A lower bound worked in full for ClOO⁺ with O1–O2 at 1.4 Å, (4e, 4o)

The model geometry is Cs, with these bond lengths in Å: O1–O2 1.15; Cl–O2 1.78. Angle: Cl–O2–O1 120°. From there O1–O2 is set to 1.4 Å, the pieces moving rigidly. H is the Coulomb Hamiltonian of 4 electrons in the 4 natural orbitals of a ¹A′ CASSCF/cc-pVDZ solution, with 14 inner orbitals (12 a′, 2 a″) kept full.

Orbitals (Cs labels; main atomic weights):
1 (a′): σ(O1–O2); O2 2p 51%, O1 2p 45%
2 (a″): π(O1–O2); O2 2p 55%, O1 2p 43%
3 (a″): π*(O1–O2); O1 2p 56%, O2 2p 40%
4 (a′): σ*(O1–O2); O1 2p 50%, O2 2p 34%

With E_pq = Σ_σ a†_pσ a_qσ, and leaving out the constant energy of the nuclei and inner orbitals, H = Σ h_pq E_pq + ½ Σ (pq|rs)(E_pq E_rs − δ_qr E_ps). The integrals below, rounded to whole millihartrees (mEh), define this finite model, whose lower bounds say nothing about the continuum. Those not related to them by permutation symmetry are zero.
h₁₁ = −2888, h₂₂ = −2606, h₃₃ = −2451, h₄₄ = −2374, h₁₄ = −96, h₂₃ = −78
(11|11) = 669, (22|22) = 576, (33|33) = 640, (44|44) = 778, (11|22) = 570, (11|33) = 588, (11|44) = 702, (22|33) = 594, (22|44) = 606, (33|44) = 644
(12|12) = 28, (13|13) = 21, (14|14) = 244, (23|23) = 246, (24|24) = 27, (34|34) = 34
(11|14) = 33, (11|23) = 16, (12|13) = 3, (12|24) = 5, (12|34) = 26, (13|24) = 19, (14|22) = 34, (14|23) = 203, (14|33) = −14, (14|44) = −9, (22|23) = 31, (23|33) = −27, (23|44) = −20

Enclose its lowest singlet energy E by a trial state and a certificate short enough to check.

Energy bounds are rounded outwards (lower ones down, upper ones up), and floors on eigenvalues and the certificate's constant are rounded down. Gaps come from the printed energies.

The determinant Φ with occupations |2200⟩ has E₀ = 2h₁₁ + 2h₂₂ + (11|11) + (22|22) + 4(11|22) − 2(12|12) = −7519. These orthogonal functions have its spin:
E₃₂²Φ/2, with coupling to Φ (23|23) = 246, lies −2h₂₂ + 2h₃₃ − (22|22) + (33|33) − 4(11|22) + 4(11|33) + 2(12|12) − 2(13|13) = 460 above it
E₃₂E₄₁Φ, with squared norm 4 and coupling to Φ −2(13|24) + 4(14|23) = 774
E₄₁²Φ/2, with coupling to Φ (14|14) = 244
E₃₁²E₄₂²Φ/4, with coupling to Φ 0
On Φ and these, H − E₀ has the lower triangle [0; 246, 460; 774, 760, 5356; 244, 0, 760, 1283; 0, 244, 774, 246, 1795]. The coefficients 1, −0.32, −0.08, −0.14, 0.09 give E ≤ −7519 − 203.9945/1.1557 ≤ −7695.51. Full CI, which is numerically exact, gives E ≤ −7701.959, so the correlation energy E₀ − E is 182.959 mEh.

On 4 electrons, H is a sum over pairs of K = (h + h′)/3 + v, where h and h′ act on the pair's two electrons and v is their repulsion. A singlet has on average 3 singlet and 3 triplet pairs. Each costs at least K's lowest eigenvalue for its spin (the D condition). The normalized pair 11 has 2×(−2888)/3 + 669 = −1256.3, and 12 has (−2888 − 2606)/3 + 570 ± 28. Here are K's blocks, as rounded lower triangles, each with a floor on its eigenvalues that was proved by exact elimination.
Singlet 11, 14, 22, 23, 33, 44: [−1256.3; 1.4, −808.0; 28.0, 7.1, −1161.3; 4.2, 45.0, 7.1, −845.7; 21.0, 0, 246.0, −75.0, −994.0; 244.0, −58.0, 27.0, 0, 34.0, −804.7] ≥ −1367.2
Singlet 12, 13, 24, 34: [−1233.3; −7.0, −1170.7; 7.0, 229.0, −1027.0; 222.0, −46.0, −46.0, −930.3] ≥ −1353.7
Triplet 12, 13, 24, 34: [−1289.3; −13.0, −1212.7; 3.0, −177.0, −1081.0; −184.0, 46.0, −46.0, −998.3] ≥ −1379.5
Triplet 14, 23: [−1296.0; 7.0, −1337.7] ≥ −1338.9
So E ≥ −3×1367.2 − 3×1379.5 = −8240.1, a gap of 294% of the correlation energy.

Holes give the Q condition. The full shell has the Fock elements F₁₁ = −2888 + 669 + 2×570 − 28 + 2×588 − 21 + 2×702 − 244 = 1208, F₂₂ = −2606 + 576 + 2×570 − 28 + 2×594 − 246 + 2×606 − 27 = 1209, F₃₃ = −2451 + 640 + 2×588 − 21 + 2×594 − 246 + 2×644 − 34 = 1540, F₄₄ = −2374 + 778 + 2×702 − 244 + 2×606 − 27 + 2×644 − 34 = 2003, F₁₄ = −37 and F₂₃ = −85, and the energy tr(h + F) = −4359. Its 4 holes have −F for h and the same repulsion, and form 3 singlet and 3 triplet pairs.
Singlet 11, 14, 22, 23, 33, 44: [−136.3; 64.1, −124.3; 28.0, 7.1, −230.0; 4.2, 45.0, 83.9, −76.3; 21.0, 0, 246.0, 1.9, −386.7; 244.0, 4.7, 27.0, 0, 34.0, −557.3] ≥ −671.9
Singlet 12, 13, 24, 34: [−207.7; 47.3, −307.0; 51.3, 229.0, −437.7; 222.0, −1.7, 8.3, −503.0] ≥ −623.8
Triplet 12, 13, 24, 34: [−263.7; 41.3, −349.0; −41.3, −177.0, −491.7; −184.0, 1.7, 8.3, −571.0] ≥ −658.3
Triplet 14, 23: [−612.3; 7.0, −568.3] ≥ −613.5
So E ≥ −4359 − 3×671.9 − 3×658.3 = −8349.6, a gap of 354%.

Subtracting squares first does better. Let γ_pq = ⟨E_pq⟩ and Γ_pq,rs = Σ_στ ⟨a†_pσ a†_qτ a_sτ a_rσ⟩ = Γ_qp,sr = Γ_rs,pq in a real state, so that ⟨H⟩ = Σ h_pq γ_pq + ½ Σ (pr|qs) Γ_pq,rs. ‖B‖² is ⟨B†B⟩ summed over any spin components, P†_pq = a†_p↑a†_q↓ + a†_q↑a†_p↓ (one term if p = q), and T†_pq creates a normalized triplet pair.
s₁ = ‖E₂₃ + 0.95E₁₄ + 0.54E₃₂ + 0.34E₄₁‖² = 0.1156γ₁₁ + 0.2916γ₂₂ + γ₃₃ + 0.9025γ₄₄ + 1.0181Γ₁₄,₄₁ + 1.2916Γ₂₃,₃₂ + 0.646Γ₁₁,₄₄ + 1.706Γ₁₂,₄₃ + 2.2672Γ₁₃,₄₂ + 1.08Γ₂₂,₃₃
s₂ = ‖T†₁₄‖² = 3 − 1.5γ₁₁ − 1.5γ₄₄ + 0.5Γ₁₄,₁₄ − 0.5Γ₁₄,₄₁
s₃ = ‖P†₁₁ + 0.74P†₂₂ + 0.29P†₃₃ + 0.22P†₄₄‖² = 1.6801 − γ₁₁ − 0.5476γ₂₂ − 0.0841γ₃₃ − 0.0484γ₄₄ + 0.5Γ₁₁,₁₁ + 0.2738Γ₂₂,₂₂ + 0.04205Γ₃₃,₃₃ + 0.0242Γ₄₄,₄₄ + 0.74Γ₁₁,₂₂ + 0.29Γ₁₁,₃₃ + 0.22Γ₁₁,₄₄ + 0.2146Γ₂₂,₃₃ + 0.1628Γ₂₂,₄₄ + 0.0638Γ₃₃,₄₄
s₄ = ‖P†₁₃ + 0.11P†₁₂ − 0.03P†₃₄‖² = 2.026 − 1.0121γ₁₁ − 0.0121γ₂₂ − 1.0009γ₃₃ − 0.0009γ₄₄ + 0.06γ₁₄ − 0.22γ₂₃ + 0.0121Γ₁₂,₁₂ + 0.0121Γ₁₂,₂₁ + Γ₁₃,₁₃ + Γ₁₃,₃₁ + 0.0009Γ₃₄,₃₄ + 0.0009Γ₃₄,₄₃ + 0.22Γ₁₂,₁₃ + 0.22Γ₁₂,₃₁ − 0.0066Γ₁₂,₃₄ − 0.0066Γ₁₂,₄₃ − 0.06Γ₁₃,₃₄ − 0.06Γ₁₃,₄₃
s₅ = ‖P†₁₂ + 0.2P†₃₄ − 0.1P†₁₃‖² = 2.1 − 1.01γ₁₁ − γ₂₂ − 0.05γ₃₃ − 0.04γ₄₄ + 0.04γ₁₄ + 0.2γ₂₃ + Γ₁₂,₁₂ + Γ₁₂,₂₁ + 0.01Γ₁₃,₁₃ + 0.01Γ₁₃,₃₁ + 0.04Γ₃₄,₃₄ + 0.04Γ₃₄,₄₃ − 0.2Γ₁₂,₁₃ − 0.2Γ₁₂,₃₁ + 0.4Γ₁₂,₃₄ + 0.4Γ₁₂,₄₃ − 0.04Γ₁₃,₃₄ − 0.04Γ₁₃,₄₃
s₆ = ‖P†₂₂ − 0.81P†₁₁ + 0.36P†₃₃ − 0.15P†₄₄‖² = 1.8082 − 0.6561γ₁₁ − γ₂₂ − 0.1296γ₃₃ − 0.0225γ₄₄ + 0.32805Γ₁₁,₁₁ + 0.5Γ₂₂,₂₂ + 0.0648Γ₃₃,₃₃ + 0.01125Γ₄₄,₄₄ − 0.81Γ₁₁,₂₂ − 0.2916Γ₁₁,₃₃ + 0.1215Γ₁₁,₄₄ + 0.36Γ₂₂,₃₃ − 0.15Γ₂₂,₄₄ − 0.054Γ₃₃,₄₄
s₇ = ‖E₁₄ + 0.21E₃₂ − 0.21E₃₃ + 0.19E₄₁‖² = 0.0361γ₁₁ + 0.0441γ₂₂ + 0.0441γ₃₃ + γ₄₄ − 0.0882γ₂₃ + 1.0361Γ₁₄,₄₁ + 0.0441Γ₂₃,₃₂ + 0.0441Γ₃₃,₃₃ + 0.38Γ₁₁,₄₄ + 0.42Γ₁₂,₄₃ + 0.0798Γ₁₃,₄₂ − 0.4998Γ₁₃,₄₃ − 0.0882Γ₂₃,₃₃
s₈ = ‖P†₂₃ + 0.49P†₂₂ + 0.44P†₁₄ + 0.09P†₁₁‖² = 2.6354 − 0.2017γ₁₁ − 1.2401γ₂₂ − γ₃₃ − 0.1936γ₄₄ − 0.0792γ₁₄ − 0.98γ₂₃ + 0.00405Γ₁₁,₁₁ + 0.1936Γ₁₄,₁₄ + 0.1936Γ₁₄,₄₁ + 0.12005Γ₂₂,₂₂ + Γ₂₃,₂₃ + Γ₂₃,₃₂ + 0.0792Γ₁₁,₁₄ + 0.0441Γ₁₁,₂₂ + 0.18Γ₁₁,₂₃ + 0.4312Γ₁₄,₂₂ + 0.88Γ₁₄,₂₃ + 0.88Γ₁₄,₃₂ + 0.98Γ₂₂,₂₃
s₉ = ‖P†₁₁ + 0.76P†₁₄ − 0.66P†₂₂ − 0.11P†₂₃‖² = 2.615 − 1.5776γ₁₁ − 0.4477γ₂₂ − 0.0121γ₃₃ − 0.5776γ₄₄ − 1.52γ₁₄ − 0.1452γ₂₃ + 0.5Γ₁₁,₁₁ + 0.5776Γ₁₄,₁₄ + 0.5776Γ₁₄,₄₁ + 0.2178Γ₂₂,₂₂ + 0.0121Γ₂₃,₂₃ + 0.0121Γ₂₃,₃₂ + 1.52Γ₁₁,₁₄ − 0.66Γ₁₁,₂₂ − 0.22Γ₁₁,₂₃ − 1.0032Γ₁₄,₂₂ − 0.1672Γ₁₄,₂₃ − 0.1672Γ₁₄,₃₂ + 0.1452Γ₂₂,₂₃

In ⟨H⟩ − 165.5s₁ − 76.6s₂ − 75s₃ − 35.6s₄ − 40.4s₅ − 34s₆ − 181s₇ − 54s₈ − 11s₉, these coefficients change:
constant: −3×76.6 − 1.6801×75 − 2.026×35.6 − 2.1×40.4 − 1.8082×34 − 2.6354×54 − 2.615×11 ≥ −745.33
γ₁₁: −2888 − 0.1156×165.5 + 1.5×76.6 + 75 + 1.0121×35.6 + 1.01×40.4 + 0.6561×34 − 0.0361×181 + 0.2017×54 + 1.5776×11 ≈ −2596.38
γ₂₂: −2606 − 0.2916×165.5 + 0.5476×75 + 0.0121×35.6 + 40.4 + 34 − 0.0441×181 + 1.2401×54 + 0.4477×11 ≈ −2474.45
γ₃₃: −2451 − 165.5 + 0.0841×75 + 1.0009×35.6 + 0.05×40.4 + 0.1296×34 − 0.0441×181 + 54 + 0.0121×11 ≈ −2521.98
γ₄₄: −2374 − 0.9025×165.5 + 1.5×76.6 + 0.0484×75 + 0.0009×35.6 + 0.04×40.4 + 0.0225×34 − 181 + 0.1936×54 + 0.5776×11 ≈ −2566.61
γ₁₄: −192 − 0.06×35.6 − 0.04×40.4 + 0.0792×54 + 1.52×11 ≈ −174.76
γ₂₃: −156 + 0.22×35.6 − 0.2×40.4 + 0.0882×181 + 0.98×54 + 0.1452×11 ≈ −85.77
Γ₁₁,₁₁: 334.5 − 0.5×75 − 0.32805×34 − 0.00405×54 − 0.5×11 ≈ 280.13
Γ₁₂,₁₂: 570 − 0.0121×35.6 − 40.4 ≈ 529.17
Γ₁₂,₂₁: 28 − 0.0121×35.6 − 40.4 ≈ −12.83
Γ₁₃,₁₃: 588 − 35.6 − 0.01×40.4 ≈ 552
Γ₁₃,₃₁: 21 − 35.6 − 0.01×40.4 ≈ −15
Γ₁₄,₁₄: 702 − 0.5×76.6 − 0.1936×54 − 0.5776×11 ≈ 646.89
Γ₁₄,₄₁: 244 − 1.0181×165.5 + 0.5×76.6 − 1.0361×181 − 0.1936×54 − 0.5776×11 ≈ −90.54
Γ₂₂,₂₂: 288 − 0.2738×75 − 0.5×34 − 0.12005×54 − 0.2178×11 ≈ 241.59
Γ₂₃,₂₃: 594 − 54 − 0.0121×11 ≈ 539.87
Γ₂₃,₃₂: 246 − 1.2916×165.5 − 0.0441×181 − 54 − 0.0121×11 ≈ −29.88
Γ₃₃,₃₃: 320 − 0.04205×75 − 0.0648×34 − 0.0441×181 ≈ 306.66
Γ₃₄,₃₄: 644 − 0.0009×35.6 − 0.04×40.4 ≈ 642.35
Γ₃₄,₄₃: 34 − 0.0009×35.6 − 0.04×40.4 ≈ 32.35
Γ₄₄,₄₄: 389 − 0.0242×75 − 0.01125×34 ≈ 386.8
Γ₁₁,₁₄: 66 − 0.0792×54 − 1.52×11 ≈ 45
Γ₁₁,₂₂: 28 − 0.74×75 + 0.81×34 − 0.0441×54 + 0.66×11 ≈ 4.92
Γ₁₁,₂₃: 6 − 0.18×54 + 0.22×11 = −1.3
Γ₁₁,₃₃: 21 − 0.29×75 + 0.2916×34 ≈ 9.16
Γ₁₁,₄₄: 244 − 0.646×165.5 − 0.22×75 − 0.1215×34 − 0.38×181 ≈ 47.68
Γ₁₂,₁₃: 32 − 0.22×35.6 + 0.2×40.4 ≈ 32.25
Γ₁₂,₃₁: 6 − 0.22×35.6 + 0.2×40.4 ≈ 6.25
Γ₁₂,₃₄: 38 + 0.0066×35.6 − 0.4×40.4 ≈ 22.07
Γ₁₂,₄₃: 406 − 1.706×165.5 + 0.0066×35.6 − 0.4×40.4 − 0.42×181 ≈ 31.71
Γ₁₃,₃₄: 0.06×35.6 + 0.04×40.4 ≈ 3.75
Γ₁₃,₄₂: 406 − 2.2672×165.5 − 0.0798×181 ≈ 16.33
Γ₁₃,₄₃: −28 + 0.06×35.6 + 0.04×40.4 + 0.4998×181 ≈ 66.22
Γ₁₄,₂₂: 10 − 0.4312×54 + 1.0032×11 ≈ −2.25
Γ₁₄,₂₃: 52 − 0.88×54 + 0.1672×11 ≈ 6.32
Γ₁₄,₃₂: 38 − 0.88×54 + 0.1672×11 ≈ −7.68
Γ₂₂,₂₃: 62 − 0.98×54 − 0.1452×11 ≈ 7.48
Γ₂₂,₃₃: 246 − 1.08×165.5 − 0.2146×75 − 0.36×34 ≈ 38.93
Γ₂₂,₄₄: 27 − 0.1628×75 + 0.15×34 = 19.89
Γ₂₃,₃₃: −54 + 0.0882×181 ≈ −38.04
Γ₃₃,₄₄: 34 − 0.0638×75 + 0.054×34 ≈ 31.05
Sharing each, unrounded, among its equal moments gives new integrals, and a new K.
Singlet 11, 14, 22, 23, 33, 44: [−1170.66; −9.37, −1164.64; 4.92, −1.59, −1166.46; −0.92, −0.68, −14.92, −1155.49; 9.16, 0, 38.93, −47.11, −1068.00; 47.68, −53.92, 19.89, 0, 31.05, −937.47] ≥ −1180.55
Singlet 12, 13, 24, 34: [−1173.94; 4.95, −1169.13; 9.87, 34.17, −1047.35; 26.89, 5.86, −34.29, −1021.49] ≥ −1180.60
Triplet 12, 13, 24, 34: [−1148.28; −1.29, −1139.12; 0.13, 17.83, −1101.35; −4.82, −2.11, −34.29, −1086.20] ≥ −1148.87
Triplet 14, 23: [−983.57; 7.00, −1095.74] ≥ −1096.18
So E ≥ −745.33 − 3×1180.60 − 3×1148.87 = −7733.74, a gap of 17%, and with the short trial state −7733.74 ≤ E ≤ −7695.51.

What each square buys, with the weights optimized afresh each time:
square | E ≥ with those up to it | E ≥ with all but it
s₁ | −7904 | −8141
s₂ | −7819.2 | −7798.3
s₃ | −7803.6 | −7792.9
s₄ | −7793.4 | −7750.0
s₅ | −7787.2 | −7781.7
s₆ | −7773.9 | −7758.7
s₇ | −7768.1 | −7770.7
s₈ | −7738.6 | −7766.4
s₉ | −7733.3 | −7738.6

A semidefinite program over all squares of aa, a†a† and a†a (DQG) certifies −7711.21 (a gap of 5.1%, in 0.02 s). Adding T1 and T2′, the sums of two squares of cubic operators whose three-electron terms cancel, gives −7703.420 (a gap of 0.80%, in 0.05 s).